Young-diagram inequalities for an SU(4) strip with three sites, one square and one pendant site per cell

For each n ∈ ℤ, the sites aₙ, bₙ and cₙ have four states (colours), P swaps two sites, and

H = Σₙ [2 [P(aₙ, bₙ) + P(bₙ, cₙ) + P(bₙ, bₙ₊₁)] + P(aₙ, aₙ₊₁)].

Bound the ground-state energy per cell, e, in exact rationals.

Bounds and percentage ranges are rounded outwards (lower ends down, upper ends up), but values after ≈ are rounded to the nearest. The gap and percentages come from the printed bounds.

Averaged over n, let x = ⟨P(aₙ, bₙ)⟩, y = ⟨P(aₙ, aₙ₊₁)⟩, z = ⟨P(bₙ, cₙ)⟩ and u = ⟨P(bₙ, bₙ₊₁)⟩, so that e = 2x + y + 2z + 2u. A block here is two groups of sites, with one coupling inside each and one between them. The sum P(A) of all swaps in a group equals Σ(column − row) over the boxes of its Young diagram, which has at most four rows and is written by row lengths. The swaps across are P(A; B) = P(A ∪ B) − P(A) − P(B), and α⊗β → γ gives the diagrams of A, B and A ∪ B. A block's lowest level, averaged over its images under the lattice's symmetries, is a linear inequality on the means, and a linear program combines these.

Single bonds give x ≥ −1, y ≥ −1, z ≥ −1 and u ≥ −1, so e ≥ −2 − 1 − 2 − 2 = −7. Such blocks of three or four gain nothing in x, y, z and u alone.

Blocks of five sites:
- P(b₁, a₂, c₂, b₃; b₂) is least for [211]⊗[1] → [2111], at −5 + 2 = −3, so x + z + 2u ≥ −3 (the last optimum had −4).
Then e = x + (x + z + 2u) + y + z ≥ −1 − 3 − 1 − 1 = −6. An optimal point is x = −1, y = −1, z = −1, u = −1/2. Such blocks of six gain nothing in x, y, z and u alone.

Bring in the uncoupled p = ⟨P(aₙ, bₙ₊₁) + P(bₙ, aₙ₊₁)⟩/2, which must cancel in the end:
- 2P(b₁, a₂; a₁) − P(b₁, a₂) is least for [11]⊗[1] → [111], at 2(−3 + 1) − (−1) = −3, tied with [2]⊗[1] → [21], so 2x + 2y − p ≥ −3.
- P(b₁, a₂, c₂, a₃, b₃; b₂) is least for [221]⊗[1] → [2211], at −5 + 2 = −3, tied with [311]⊗[1] → [3111], so x + z + 2u + p ≥ −3.
Then e = (1/2)(2x + 2y − p) + (1/2)(x + z + 2u) + (1/2)(x + z + 2u + p) + z ≥ −3/2 − 3/2 − 3/2 − 1 = −11/2 = −5.5. An optimal point is x = −1/2, y = −1, z = −1, u = −3/4, p = 0.

Bring in the uncoupled q = ⟨P(aₙ, cₙ)⟩ and r = ⟨P(bₙ, cₙ₊₁) + P(cₙ, bₙ₊₁)⟩/2, which must cancel in the end:
- 2P(b₁, c₁, a₂; a₁, b₂) − P(a₁, b₂) is least for [111]⊗[2] → [2111], at 2(−5 + 3 − 1) − 1 = −7, tied with [21]⊗[11] → [2111] and [21]⊗[2] → [221], so 4x + 2y + 2u − p + 2q + 2r ≥ −7.
- 3P(a₁, c₁, b₂; b₁) − P(a₁, c₁, b₂) is least for [111]⊗[1] → [1111], at 3(−6 + 3) − (−3) = −6, tied with [21]⊗[1] → [211] and [3]⊗[1] → [31], so 3x + 3z + 3u − p − q − r ≥ −6.
- P(b₁, c₁, a₂, c₂, b₃; b₂) is least for [221]⊗[1] → [2211], at −5 + 2 = −3, tied with [311]⊗[1] → [3111], so x + z + 2u + r ≥ −3.
- P(a₁, b₁, c₂, a₃; a₂, b₂) is least for [211]⊗[2] → [2211], at −5 + 2 − 1 = −4, tied with [22]⊗[11] → [2211], [22]⊗[2] → [222] and [31]⊗[11] → [3111], so 2y + z + u + 3p + q ≥ −4.
- 2P(c₁, b₂; b₁) − P(c₁, b₂) is least for [11]⊗[1] → [111], at 2(−3 + 1) − (−1) = −3, tied with [2]⊗[1] → [21], so 2z + 2u − r ≥ −3.
Then e = (5/76)(4x + 2y + 2u − p + 2q + 2r) + (17/76)(2x + 2y − p) + (13/38)(3x + 3z + 3u − p − q − r) + (5/19)(x + z + 2u + r) + (4/19)(2y + z + u + 3p + q) + (15/38)z + (1/19)(2z + 2u − r) ≥ −35/76 − 51/76 − 39/19 − 15/19 − 16/19 − 15/38 − 3/19 = −102/19 ≈ −5.3684. An optimal point is x = −13/19, y = −16/19, z = −1, u = −11/19, p = −1/19, q = −11/19, r = −3/19.

All two-group blocks of up to six among seven consecutive sites (ordered a₁, b₁, c₁, a₂, …), with 15 unknowns, give e ≥ −5.2302 from 12 inequalities, a separate certificate that is not printed. The uncoupled p, q and r were picked with hindsight, by trying subsets of the means in this program's certificate.

From above, take products of antisymmetrized blocks. A swap is −1 inside one, and between blocks its mean is the chance of equal colours. Periods of 1, 2, 3 and 4 cells were searched.
- Single sites, repeated every two cells: give colour 1 to a₁, c₁, b₂ and colour 2 to b₁, a₂, c₂. Then x = 0, y = 0, z = 0 and u = 0, so e ≤ 0.
- Pairs, repeated every two cells: antisymmetrize b₁c₁ in colours {1, 2} and b₂c₂ in colours {3, 4}; give colour 1 to a₂ and colour 3 to a₁. Then x = 0, y = 0, z = −1 and u = 0, so e ≤ −2.
- Up to four sites, repeated every two cells: antisymmetrize a₁b₁c₁ in colours {1, 2, 3} and a₂b₂c₂ in colours {1, 2, 4}. Then x = −1, y = 2/9, z = −1 and u = 2/9, so e ≤ −10/3 ≈ −3.3333.

Numerically, weighted clusters of 8 sites certify e ≥ −4.657 (0.8 s for the best cluster tried), and a matrix-product state of bond dimension 32 certifies e ≤ −4.066 (4 s). The gap between the rational bounds −5.2302 (from all two-group blocks) and −10/3 is 1.90, about 33% of the best upper bound's depth below the infinite-temperature energy of 1.75. By the numerical bounds, the rational lower bound's own error is 30 to 62% of that gap.

The matrix-product state has x = −0.8875, y = −0.2015, z = −0.8356, u = −0.2091, p = 0.0891, q = −0.7645 and r = 0.2426 (uncertified). Its excess over −102/19, which includes its own error, is the sum of each inequality's slack times its multiplier:

inequality | slack | multiplier | product
4x + 2y + 2u − p + 2q + 2r ≥ −7 | 1.4959 | 5/76 | 0.0984
2x + 2y − p ≥ −3 | 0.7329 | 17/76 | 0.1639
3x + 3z + 3u − p − q − r ≥ −6 | 0.6362 | 13/38 | 0.2176
x + z + 2u + r ≥ −3 | 1.1013 | 5/19 | 0.2898
2y + z + u + 3p + q ≥ −4 | 2.0551 | 4/19 | 0.4327
z ≥ −1 | 0.1644 | 15/38 | 0.0649
2z + 2u − r ≥ −3 | 0.6680 | 1/19 | 0.0352

These products, from the rounded means, add up to 1.3025.